Second-order bounds on the occupation of 14a′ in HPCl⁻

HPCl⁻ lies in the yz plane, with z pointing from P to Cl and H on the +y side. It has P–H = 1.45 Å, P–Cl = 2.25 Å and ∠HPCl = 93°. Ĥ is the Coulomb Hamiltonian of 8 electrons (26 more are frozen) in 8 orbitals: 3a″² 12a′² 13a′² 4a″² of Hartree–Fock (RHF) in aug-cc-pVDZ, and the span of their 4 most occupied MP2 natural virtuals. Its rounded integrals define a finite-basis problem, not the continuum one. Energies are in Eh, with totals counted from E(RHF) = −800.846 Eh. The Fock levels are 3a″ −0.261 (94% on Cl), 12a′ −0.259 (85% on Cl), 13a′ −0.193 (51% on P), 4a″ −0.071 (92% on P), 14a′ 0.397 (77% on P), 15a′ 0.569, 5a″ 0.726 and 16a′ 0.894. Percentages are uncertified weights of orbitals on atoms and, below, of vectors in excitations i → a of the RHF determinant (only the largest are listed).

ψ is the lowest of 900 ¹A′ states (in Cs), and A is the occupation of 14a′, the number of electrons in that orbital. Operators are projected on these states. Enclose ⟨A⟩ in ψ with a width quadratic in the error of the trial states φ: the normalized Møller–Plesset wavefunctions through a given order. A sharp floor under the second level may be used. Bounds are rounded outwards. Widths are taken from the printed bounds; other table entries, intermediate steps and diagnostics use unrounded values.

As exceptions, shares of the width and ratios quoted in the text come from the printed numbers. The bound s on the sine of φ's angle to ψ is rounded up.

The one-electron matrix of A has the rounded eigenvalues 0 (×7), 1. Filling the unrounded ones from either end with 4 pairs gives A₋ = 0 ≤ A ≤ A₊ = 2. The second ¹A′ level (78% 13a′ → 14a′), rounded down, is β = 0.290. A verified Cholesky factorization of Ĥ − β plus a rank-one term proves that only ψ lies below it (this step needs the whole matrix, and is not timed below). Let E and a be the means in φ, r = (Ĥ − E)φ, σ = ‖r‖ and f = (A − a)φ. By Temple and Eckart, the sine of φ's angle to ψ is at most s = σ/√(σ² + (β − E)²).

For x ⊥ φ, subtracting [Ĥ, |x⟩⟨φ| − |φ⟩⟨x|] from A leaves ⟨A⟩ unchanged since ψ is an eigenstate (the hypervirial theorem). In φ, the mean becomes a′ = a − 2⟨r, x⟩ and the spread ρ = ‖f − Kx‖, where K is Ĥ − E projected off φ. Splitting ψ along and across φ then puts ⟨A⟩ between a′ ∓ 2sρ + s²(A∓ − a′ ∓ 2σ‖x‖), and solving Kx ≈ f removes the term linear in s.

Order 3 has E = −0.0385 and σ = 0.009221, so s = 0.009221/√(0.009221² + 0.3285²) ≈ 0.0281. It has a = 0.01756, ‖f‖ = 0.1762 and ⟨r, f⟩ = −0.000623. On f, K has mean 0.79769 and root mean square 0.82277, so the best multiple is x = (0.79769/0.82277²) f = 1.18 f, with ρ = 0.1762×√(1 − (0.79769/0.82277)²) ≈ 0.0432. With x minimizing ρ among m vectors f, Kf, …:
m | ms | ρ | ‖x‖ | a′ | 2sρ | lower | upper
0 | – | 0.176 | 0 | 0.01756 | 0.00989 | 0.007 | 0.030
1 | 6 | 0.0432 | 0.208 | 0.01902 | 0.00242 | 0.0165 | 0.0231
2 | 17 | 0.0178 | 0.231 | 0.01932 | 0.00100 | 0.0183 | 0.0219
4 | 31 | 0.00645 | 0.240 | 0.01936 | 0.000362 | 0.0189 | 0.0213
8 | 48 | 0.000650 | 0.243 | 0.01939 | 3.65×10⁻⁵ | 0.0193 | 0.0210
16 | 69 | 6.61×10⁻⁶ | 0.243 | 0.01939 | 3.71×10⁻⁷ | 0.0193 | 0.0210

At m = 8 the bounds are 0.01939 − 3.65×10⁻⁵ − 0.000787×(0.019 + 0.0045) and 0.01939 + 3.65×10⁻⁵ + 0.000787×(1.981 + 0.0045). The two terms in ρ are then 4.3% of the width, against 86% at m = 0. The last x is 33% 13a′² → 14a′², 24% 12a′ 13a′ → 14a′² and 19% 4a″² → 14a′², and its largest contributions to a′ − a are 0.00045 (12a′ 13a′ → 14a′²), 0.00044 (13a′² → 14a′²) and 0.00019 (4a″² → 14a′²).

Diagonalization gives 0.019482, from which these errors are counted. Each row uses the first m within 15% of its best width, and the last column divides its width by 0.0195, the distance from RHF's 0 to the uncertified true 0.0195 (A₋ or A₊ marks a bound no better than that):
φ | dimension | σ | s | error of a | of the last a′ | width at m = 0 | m used | lower | upper | relative width
RHF | 1 | 0.225 | 0.614 | −0.019 | −0.019 | 0.76 | 0 | A₋ | 0.76 | 39
order 1 | 81 | 0.0626 | 0.190 | −0.011 | −0.0027 | 0.13 | 4 | 0.013 | 0.091 | 4.0
order 2 | 611 | 0.0230 | 0.0701 | −0.0047 | −0.00047 | 0.048 | 8 | 0.018 | 0.029 | 0.56
order 3 | 891 | 0.00922 | 0.0281 | −0.0019 | −9.0×10⁻⁵ | 0.023 | 8 | 0.0193 | 0.0210 | 0.087
order 4 | 900 | 0.00387 | 0.0118 | −0.00079 | −1.8×10⁻⁵ | 0.0089 | 8 | 0.01944 | 0.01976 | 0.016
order 6 | 900 | 0.000741 | 0.00226 | −0.00014 | −8.1×10⁻⁷ | 0.0017 | 16 | 0.019481 | 0.019492 | 0.00056

For RHF the commutator gains less than 15%. From order 1 to order 6, s falls 84-fold, the plain width 76-fold and the corrected one 7100-fold. The largest changes of occupation from RHF are 12a′ −0.016, 13a′ −0.017, 4a″ −0.020, 14a′ +0.019 and 15a′ +0.020 (uncertified).